The second electron miniband of a nonpolar GaN/AlGaN superlattice with four layers in 4 nm

At zero in-plane momentum, an electron's envelope u(z) has H = −(d/dz) p (d/dz) + V, with p = (38.1/m) meV nm² for a relative mass m. These model layers repeat without end:

layer | material | d (nm) | V (meV) | m
1 | Al0.5Ga0.5N | 0.8 | 850 | 0.26
2 | GaN | 1.5 | 0 | 0.2
3 | Al0.25Ga0.75N | 0.5 | 400 | 0.23
4 | GaN | 1.2 | 0 | 0.2

Enclose miniband 2 for all Bloch vectors, in meV.

All bounds are rounded outwards (lower ones down, upper ones up). Widths, gaps and percentages come from the printed bounds.

A free (Neumann) cut lets u jump, so it can only lower the levels. A hard (Dirichlet) one forces u = 0, and can only raise them. Neither leaves any dependence on the Bloch vector. Cutting all four interfaces leaves boxes with levels V + p(jπ/d)², from j = 0 if free and j = 1 if hard. Here p ≈ 146.54, 190.5, 165.65, 190.5 and pπ²/d² ≈ 2260, 836, 6540, 1306. Rounded outwards, the free levels start 0, 0, 400 and the hard ones 836, 1306, 3110.

Cutting through the middles of layers 1 and 3 leaves two wells.

between layers | lowest free levels ≥ | lowest hard levels ≤
1 and 3 | 143.3, 758.2 | 399.2, 1614.1
3 and 1 | 177.2, 960.7 | 538.6, 2183.9

Sorted, these put miniband 2 in [177.2, 538.6] and miniband 3 above 758.2, which proves a gap between them.

Each level is certified by a count. A layer's solution with end values u and w gives ⟨H − E⟩ = a(u² + w²) − 2buw, where q = √(|E − V|/p), a = pq cot qd and b = pq/sin qd (hyperbolic if E < V). Adding these forms gives an exact Schur complement, a cyclic matrix in which neighbouring interfaces couple by −b (the last by +b if u is antiperiodic). So the levels below E number Σ ⌊qd/π⌋, over layers with E > V, plus that matrix's negative pivots (Wittrick–Williams).

By Floquet theory the bottom of miniband 2 is the second antiperiodic level. At E = 344.8, with p and q unrounded in the later columns:

layer | E − V | q | qd | a | b
1 | −505.2 | 1.8568 | 1.485 | 301.489 | 129.863
2 | 344.8 | 1.3454 | 2.018 | −122.928 | 284.246
3 | −55.2 | 0.5773 | 0.289 | 340.454 | 326.749
4 | 344.8 | 1.3454 | 1.614 | −11.188 | 256.534

From the interface before layer 1, the diagonal is 290.301, 178.561, 217.526, 329.266 and the corner entry 256.534. These rounded entries have pivots 290, 120, −453, 0.17, of the same signs as the exact ones, so the count is 0 + 1 = 1 and the bottom is above 344.8.

The top of miniband 2 is the second periodic level. At E = 466.1:

layer | E − V | q | qd | a | b
1 | −383.9 | 1.6186 | 1.295 | 275.67 | 140.49
2 | 466.1 | 1.5642 | 2.346 | −292.14 | 417.30
3 | 66.1 | 0.6317 | 0.316 | 320.21 | 336.88
4 | 466.1 | 1.5642 | 1.877 | −94.22 | 312.52

From the interface before layer 1, the diagonal is 181.45, −16.47, 28.07, 225.99 and the corner entry −312.52. These rounded entries have pivots 181, −125, 1418, −0.085, of the same signs as the exact ones, so the count is 0 + 2 = 2 and the top is below 466.1.

Bisecting on the same count gives the levels for each choice of cut:

cut at | bottom ≥ | top ≤ | excess over the last row's width | time
every interface | 0 | 1306 | 977% | –
every barrier | 177.2 | 538.6 | 198% | 0.5 s
middle of layer 1 only | 343.8 | 467.2 | 1.8% | 0.1 s on average
middle of layer 2 only | 268 | 842 | 373% | –
middle of layer 3 only | 213 | 486 | 125% | –
middle of layer 4 only | 325 | 828 | 315% | –
no cut | 344.82 | 466.09 | – | 0.1 s

The free cut in layer 3 loses about 132 at the bottom. Adding γu² just after it and subtracting γu² just before it changes nothing in the uncut crystal, but makes the bound 331.98 at γ = 430, 344.82 at γ = 850 and 339.22 at γ = 1700 meV nm. These γ are chosen from the uncut crystal's edge state, as about half, once and twice its p(du/dz)/u ≈ 855 there.

With no cut, the bottom is also at most 344.83 and the top at least 466.08, so the width lies in [121.25, 121.27]. Miniband 1 ends in [200.93, 200.94], so the gap below lies in [143.88, 143.90]. Miniband 3 starts in [843.38, 843.39], so the gap above lies in [377.29, 377.31].